Density-matrix conditions for 2-azabutadiene in the Hubbard model

The molecule is C₃H₅N, with the SMILES C=CN=C. Its four heavy atoms, numbered in that order, have one π orbital each, and the three bonds are 1–2–3–4. The Hamiltonian is H = −t Σ hᵢⱼ + Σ εᵢnᵢ + U Σ nᵢ↑nᵢ↓, where hᵢⱼ = Σσ (c†ᵢσ cⱼσ + h.c.) hops along a bond. Here t = 1 and U = 4, so energies are in units of t. The site energy εᵢ is −0.5 on nitrogen 3, and 0 elsewhere.

We bound E₀, the lowest energy of this finite lattice model with four π electrons and any spin, by minimizing ⟨H⟩ under conditions that every two-electron density matrix obeys. The dual solutions are verified in interval arithmetic.

Bounds are rounded outwards (lower ones down, upper ones up). Gaps, gains and their percentages come from the printed numbers, and those marked ≤ are rounded up.

The Hückel levels are −1.828, −0.683, 0.547 and 1.464, so four free electrons close a shell below a gap of 1.230. The best determinant found, which breaks spin symmetry with |n↑ − n↓| up to 0.88, gives E₀ ≤ −1.9438 and a numerical eigenvector of spin 0 over 36 determinants gives E₀ ≤ −2.4626, a correlation energy of 0.5188.

Averaged over spin rotations, the one- and two-electron density matrices have 86 distinct entries, which fix ⟨H⟩ and are tied by ⟨Σnᵢ⟩ = 4 and ⟨c†c(Σnᵢ − 4)⟩ = 0. Condition D asks for ⟨A†A⟩ ≥ 0 for every combination A of products cc, which gives blocks of 10 singlet and 6 triplet pairs. Alone, it lets all 6 electron pairs take the ground state of two electrons with the one-body terms divided by 3. That energy is at least −0.8958 for a singlet and −0.8370 for a triplet, so E₀ ≥ 6×(−0.8958) = −5.3748. This puts 3.15 electrons in one orbital.

Q does the same for c†c†, and G for c†c less a constant, with 16 charge and 16 spin operators. T1 and T2 ask for ⟨A†A + AA†⟩ ≥ 0 with A made of ccc or of c†cc, in which three-electron terms cancel; T2 has 64 spin-½ and 24 spin-3/2 operators.

conditions | largest block | seconds | E₀ ≥ | gap/correlation energy
DQ | 10 | 0.04 | −2.966 | 97%
DG | 16 | 0.06 | −2.5333 | 14%
DQG | 16 | 0.06 | −2.5184 | 11%
DQG + T1 | 20 | 0.09 | −2.4644 | 0.35%
DQG + T2 terms within a bond | 22 | 0.08 | −2.5184 | 11%
DQG + T2 terms on any two atoms | 40 | 0.1 | −2.4674 | 0.93%
DQG + T1 + T2 | 64 | 0.3 | −2.4628 | 0.039%

The optima found violate the missing conditions by these lowest eigenvalues, for A with a unit vector of coefficients over distinct products of spin orbitals.

optimum | Q (singlet, triplet) | G (charge, spin) | T1 (spin ½, 3/2) | T2 (spin ½, 3/2)
D | −0.93, −0.93 | −1.4, −3.1 | −0.98, −0.98 | −3.1, −3.1
DQ | imposed | −0.26, −0.26 | −0.14, −0.10 | −0.32, −0.25
DG | −0.041, −0.0036 | imposed | −0.038, −0.016 | −0.063, −0.041
DQG | imposed | imposed | −0.019, −0.0091 | −0.032, −0.025
DQG + T1 | imposed | imposed | imposed | −0.0023, ≈ 0

A most violated T2 operator at the DQG optimum has 14%, 76% and 10% of its weight on one, two and three atoms. Of the 0.0556 that T1 and T2 gain together, T1 alone brings 97% and T2 within bonds 0%. Taking one block out of DQG lowers its unrounded bound by 0.092 for G's spin block, 0.030 for G's charge block, 0.013 for D's singlets and 0.013 for Q's singlets, and by under 0.001 for D's triplets or Q's triplets. Some of the uncertified optimal moments compare with the trial state's as follows.

moment | DQ | DQG | all five | trial state
⟨n₁⟩ | 0.997 | 0.995 | 0.996 | 0.996
⟨n₂⟩ | 0.996 | 0.991 | 0.992 | 0.992
⟨n₃⟩ | 1.029 | 1.038 | 1.038 | 1.038
⟨n₄⟩ | 0.978 | 0.976 | 0.973 | 0.973
⟨n₁↑n₁↓⟩ | 0.065 | 0.067 | 0.071 | 0.071
⟨n₂↑n₂↓⟩ | 0.065 | 0.088 | 0.093 | 0.093
⟨n₃↑n₃↓⟩ | 0.082 | 0.113 | 0.118 | 0.118
⟨n₄↑n₄↓⟩ | 0.056 | 0.059 | 0.061 | 0.061
⟨h₁₂⟩ | 1.483 | 1.265 | 1.313 | 1.313
⟨h₂₃⟩ | 0.561 | 0.771 | 0.689 | 0.688
⟨h₃₄⟩ | 1.482 | 1.268 | 1.317 | 1.317
⟨S₁·S₂⟩ | −0.864 | −0.534 | −0.551 | −0.551
⟨S₂·S₃⟩ | −0.152 | −0.213 | −0.164 | −0.163
⟨S₃·S₄⟩ | −0.863 | −0.532 | −0.549 | −0.549
natural occupation 1 | 1.793 | 1.794 | 1.792 | 1.792
natural occupation 2 | 1.793 | 1.597 | 1.624 | 1.624
natural occupation 3 | 0.207 | 0.403 | 0.373 | 0.373
natural occupation 4 | 0.207 | 0.206 | 0.211 | 0.211

As the electron number N varies, the first three rungs give these lower bounds.

N | best determinant | trial spin | E₀ ≤ | DQ | DG | DQG | last gap/correlation energy
2 | −2.68194 | 0 | −2.95296 | −2.95297 | −2.95297 | −2.95297 | ≤0.01%
3 | −2.584 | 1/2 | −3.021 | −3.324 | −3.153 | −3.114 | 21%
4 | −1.9438 | 0 | −2.4626 | −2.966 | −2.5333 | −2.5184 | 11%
5 | 1.106 | 1/2 | 0.715 | 0.439 | 0.057 | 0.627 | 23%
6 | 4.87951 | 0 | 4.65235 | 4.65234 | 3.868 | 4.65234 | ≤0.01%